Three-photon Rabi model with a Kerr term: can a converged truncation be trusted?

A doublet (σz = ±1, σ₊ = σ₋† = |↑⟩⟨↓|) couples to an untruncated oscillator a. In units of a's quantum,
H = a†a + 1.5σz + 0.0048a†²a² + 0.08(a³ + a†³)(σ₊ + σ₋).
Among the states that H connects to |2,↓⟩ (two quanta), the lowest level seems to settle when a few are kept. Is that plateau the sector's ground energy?

Bounds are rounded outwards (lower ones down, upper ones up). Gaps and percentages come from the printed numbers.

a³σ₊ annihilates |2,↓⟩, and a†³σ₊ and a†³σ₋ alternately generate |2,↓⟩, |5,↑⟩, |8,↓⟩, |11,↑⟩, |14,↓⟩, …. In this chain d(n) = ⟨n|H|n⟩ and β(n) = ⟨n−1|H|n⟩², counting sites from 0.
|6j+2,↓⟩: d(2j) = (6j+2) − 1.5 + 0.0048(6j+2)(6j+1) = 0.1728j² + 6.0864j + 0.5096, β(2j) = 0.0064(6j+2)(6j+1)(6j).
|6j+5,↑⟩: d(2j+1) = (6j+5) + 1.5 + 0.0048(6j+5)(6j+4) = 0.1728j² + 6.2592j + 6.596, β(2j+1) = 0.0064(6j+5)(6j+4)(6j+3).
Thus d = 0.5096, 6.596, 6.7688, 13.028, 13.3736, 19.8056, 20.324, 26.9288, … and β = 0, 0.384, 2.1504, 6.336, 13.9776, 26.112, 43.776, 68.0064, ….

Cut after sites 1, 2, 3, 4, 6 and 8, the chain gives the upper bounds 0.44714931, 0.44353543, 0.44320362, 0.44316928, 0.44316416 and 0.44316402.

Further along, a flat wave of alternating sign has about this energy:
n | (d(n) + d(n+1))/2 | β(n+1) | β(n+2) | mean d minus both √β
2 | 9.8984 | 6.336 | 13.9776 | 3.64
4 | 16.5896 | 26.112 | 43.776 | 4.86
10 | 38.7368 | 251.328 | 323.9424 | 4.89
20 | 82.5608 | 1677.312 | 1924.4544 | −2.26
40 | 196.1288 | 12201.6 | 13108.8384 | −28.8
100 | 744.1928 | 179802.624 | 185178.4704 | −110
200 | 2348.8328 | 1410228.864 | 1431346.7904 | −35.1
400 | 8150.1128 | 11170153.344 | 11253859.4304 | 1453

For any weight q > 0, a link can lower the energy by at most qψ(n)² + (β/q)ψ(n−1)², by a completed square. So H ≥ diag R, with R(n) = d(n) − q(n) − β(n+1)/q(n+1) and q(0) = 0. The weights q(2j) = 0.004(6j+2)(6j+1) and q(2j+1) = 0.004(6j+5)(6j+4) give, for n ≥ 1,
R(2j) = 0.1728j² + 6.0864j + 0.5096 − 0.004(6j+2)(6j+1) − 1.6(6j+3) = 0.0288j² − 3.5856j − 4.2984,
R(2j+1) = 0.1728j² + 6.2592j + 6.596 − 0.004(6j+5)(6j+4) − 1.6(6j+6) = 0.0288j² − 3.5568j − 3.084.
So the lowest energy is E ≥ R(124) = −115.8984.

Now keep up to 175 sites exact. Positive Schur pivots on those sites prove each lower bound. With S = d(0) − E ≈ 114:
last site kept | lower (pivots) | upper (chain cut there) | gap/S | time
21 | −116 (tail) | 1 | 1.0 | 8 ms
41 | −116 (tail) | −13 | 0.90 | 10 ms
70 | −115.9 (tail) | −52.1 | 0.56 | 10 ms
102 | −115.9 (tail) | −89.5 | 0.23 | 20 ms
137 | −114.59 (tail) | −110.72 | 0.034 | 20 ms
174 | −113.3429 | −113.3418 | 9.6e-6 | 30 ms
(tail): set by the least R further out.

So the plateau is misleading: E lies at least 113.78 below 0.44316402. The last trial state peaks on site 128, |386,↓⟩, with ⟨a†a⟩ ≈ 388 and ⟨σz⟩ ≈ −0.001, where the chain cut after site 8 has ⟨a†a⟩ ≈ 2.04 and ⟨σz⟩ ≈ −0.977 (uncertified). The first bound is short by 2.2% of S.